Barta's bound for the XY model on a 13-site fragment of the honeycomb lattice

For 13 spins 1/2, H = Σ (SᵢˣSⱼˣ + SᵢʸSⱼʸ) over 12 bonds: 1–4, 2–3, 2–5, 4–5, 5–6, 6–7, 7–8, 8–10, 9–10, 9–11, 10–12, 12–13. Bound the lowest energy E with total Sᶻ = 1/2, and the step from E to the lowest energy with Sᶻ = 3/2.

Bounds are rounded outwards (lower ones down, upper ones up) unless marked “about”, and the stars' minima are rounded down. Errors and the step's range come from the printed bounds.

Rotating the sublattice {2,4,6,8,9,12} by π about z (Marshall) makes every exchange element −1/2, so E ≥ min Hψ/ψ for any ψ > 0 on the 1716 configurations with 6 spins down. If a counts antiparallel bonds, ψ = 1 has Hψ/ψ = −0.5a. As a is at most 12 and averages 12×2×6×7/(13×12) = 84/13, −6 ≤ E ≤ −3.230.

Take ψ = tᵃ with t = 1.19. Exchanging an antiparallel bond's spins adds −½t^(the change in a) to the diagonal energy. The worst configuration at each a:
a | configurations | down spins of the worst | Hψ/ψ
12 | 1 | {2,4,6,8,9,12} | −½(4t⁻¹ + 2t⁻² + 6t⁻³) ≥ −4.168
11 | 12 | {1,2,6,8,9,12} | −½(t + 5t⁻¹ + 2t⁻² + 3t⁻³) ≥ −4.293
10 | 45 | {1,2,6,8,11,12} | −½(2t + 6t⁻¹ + 2t⁻²) ≥ −4.418
9 | 134 | {1,2,6,7,9,12} | −½(t² + 2t + 6t⁻¹) ≥ −4.420
8 | 277 | {1,3,6,7,9,12} | −½(t³ + t² + 2t + 4t⁻¹) ≥ −4.422
7 | 362 | {1,3,6,7,11,12} | −½(t³ + t² + 4t + t⁻¹) ≥ −4.351
6 | 385 | {2,4,5,8,9,10} | −½(2t³ + t² + 3t) ≥ −4.179
5 | 308 | {1,2,3,8,9,10} | −½(2t³ + t² + 2t) ≥ −3.584
4 | 128 | {2,3,7,8,9,10} | −½(2t³ + t² + t) ≥ −2.989
3 | 50 | {2,3,5,6,9,11} | −½(2t³ + t²) ≥ −2.394
2 | 12 | {2,3,5,6,7,8} | −½(2t³) ≥ −1.686
1 | 2 | {1…6} | −½(t²) ≥ −0.709
So E ≥ −4.422. Raising t worsens the row a = 8, and lowering it a = 10. Numerically, those values of a hold 24% and 19% of the true state's weight.

For comparison, a star of d bonds with Sᶻ = m has its lowest level at −Δ/4 − ½√((d+1)²/4 + (Δ² − 1)m²) if |m| ≤ (d − 1)/2, where Δ = 0 is the zz coupling. Its polarized states, at Δd/4, lie higher. H is the sum of the stars of 2 bonds around {2,4,6,8,9,12}, with the minima −½√(1.5² − 1×0.5²), so E ≥ −6×0.708 = −4.248.

The eigenvector certifies −3.92013 ≤ E ≤ −3.92012. Barta's and Rayleigh's bounds, each optimized, with parameters counted after symmetry and errors relative to that upper end:
  tᵃ (1 parameter): −4.420 (13%) and −3.682 (6.1%)
  a factor per bond and site (8 parameters): −4.172 (6.4%) and −3.815 (2.7%)
  + pairs at distance 2 (13 parameters): −4.089 (4.3%) and −3.883 (0.95%)
  + all pairs (22 parameters): −3.962 (1.1%) and −3.9185 (0.041%)
Rayleigh's best t is about 1.352, and at its unrounded value Barta's bound is about −5.4.

With 5 spins down, such functions give [−3.739, −3.6774]. So by them alone the step lies between −3.739 + 3.9185 = 0.1795 and −3.6774 + 3.962 = 0.2846. That sector's eigenvector certifies [−3.67920, −3.67919], and the two eigenvectors narrow the difference to [0.24092, 0.24094].